Exactly solvable pieces for the mixed-spin (1/2, 1) Heisenberg model on the bond-decorated hexagonal close-packed lattice, J = (1, 1)

Spins 1/2 (A and B sites) and 1 (C sites) sit on the infinite hexagonal close-packed lattice with an extra site on every bond. Its 3D cell has 14 sites (A1, A2, B1 to B6, C1 to C6), and B3(0,1,0) is B3 shifted by (0,1,0) cells. Each cell's 24 bonds form two symmetry classes:
class 1, J₁ = 1: A1–B3, A1–B3(0,1,0), A1–B4, A1–B4(1,1,0), A1–B6, A1–B6(−1,0,0), A2–B1, A2–B1(−1,0,0), A2–B2, A2–B2(1,1,0), A2–B5, A2–B5(0,−1,0) (making sheets)
class 2, J₂ = 1: A1–C1, A1–C2, A1–C3, A1–C4, A1–C5, A1–C6(−1,0,0), A2–C1(0,−1,1), A2–C2, A2–C3(1,0,1), A2–C4(0,−1,0), A2–C5(0,0,1), A2–C6 (making a connected net)
H = Σ J Sᵢ·Sⱼ counts each bond once, with ħ = 1. Bound the ground-state energy per site, e.

Decimal bounds are rounded outwards (lower ones down, upper ones up). Gaps and percentages come from the printed numbers.

Let cₖ be the mean of ⟨S·S⟩ over class k. The classes have 6/7 and 6/7 bonds per site, so e = (6/7)c₁ + (6/7)c₂. An operator inequality on a small piece, averaged over its symmetry copies, constrains c₁ and c₂ in any state. Minimizing e under such constraints gives a lower bound. A piece's sites are numbered as listed, and a sum of spins shares its letter with its quantum number.

Single bonds allow −3/4 ≤ c₁ ≤ 1/4 for spins 1/2 and 1/2 and −1 ≤ c₂ ≤ 1/2 for spins 1/2 and 1, so e ≥ −3/2, with the optimum c = (−3/4, −1).

Stars.
(a) On the twelve-arm star {A1, B3, B4, B6, B3(0,1,0), B6(−1,0,0), B4(1,1,0), C1, C2, C3, C4, C5, C6(−1,0,0)}, K = S₂+…+S₁₃ and T = S₁+K give S₁·K = (1/2)T(T+1) − (1/2)K(K+1) − 3/8, with minimum −5 at (K, T) = (9, 17/2) (next −9/2 at (8, 15/2), then −4 at (7, 13/2)). Its six class-1 and six class-2 bonds give 6c₁ + 6c₂ ≥ −5, which the last optimum's −21/2 violates.
By (a), e = (1/7)(6c₁ + 6c₂) ≥ −5/7, now at c = (−1/4, −7/12).

Trial states give upper bounds.
Put B1, B2, B3, B4, B5, B6, C1, C2, C3, C4, C5 and C6 down and A1 and A2 up in every cell. Then 12 of 12 and 12 of 12 bonds are antiparallel, so c = (−1/4, −1/2) and e ≤ −9/14 < −0.6428.
On each antiparallel bond, with i up and j down, now apply exp(−2iθ SˣᵢSʸⱼ), and write s = sin θ, u = cos θ. These gates commute, and a partner of spin S shortens a site's mean spin by u^(2S). Summing 2S over a site's partners gives m = 18 (A1, A2) and 2 (B1, B2, B3, B4, B5, B6, C1, C2, C3, C4, C5, C6). With g = uᵐ⁻¹, a gated bond's ⟨S·S⟩ is multiplied by gᵢgⱼ + s(gᵢ + gⱼ):
  c₁ = −(1/4)u¹⁸ − (1/4)su − (1/4)su¹⁷
  c₂ = −(1/2)u¹⁸ − (1/2)su − (1/2)su¹⁷
At s = 0.1, c ≈ (−0.2762, −0.5524) and e ≤ −0.7102.

Each row keeps the pieces above it, except in the last column. Gaps run from the exact fractions above to the −0.7102 of the gated state, relative to its magnitude.
pieces added | inequalities kept for these pieces (the strongest for each left side) | e ≥ | gap | e ≥ from these and single bonds
single bonds | 4 | −1.5000 | 111% | −1.5000
stars | 7 | −0.7143 | 0.58% | −0.7143
Of the inequalities kept in all rows together, six aren't printed above, as no bound in the table needs them.

So −0.7143 ≤ e ≤ −0.7102. With e ≤ −0.7102, the inequalities above force c₁ ≤ 0.172; c₂ ≤ −0.078.

Varying J₂ alone also uses:
  6c₁ ≥ −2, from equal weights on the six-arm star {A1, B3, B4, B6, B3(0,1,0), B6(−1,0,0), B4(1,1,0)}
  6c₂ ≥ −7/2, from equal weights on the six-arm star {A1, C1, C2, C3, C4, C5, C6(−1,0,0)}
The bound is then a broken line:
J₂ | optimal c | e ≥
0 to 1 | (−1/3, −1/2) | −2/7 − (3/7)J₂
1 to 2 | (−1/4, −7/12) | −3/14 − (1/2)J₂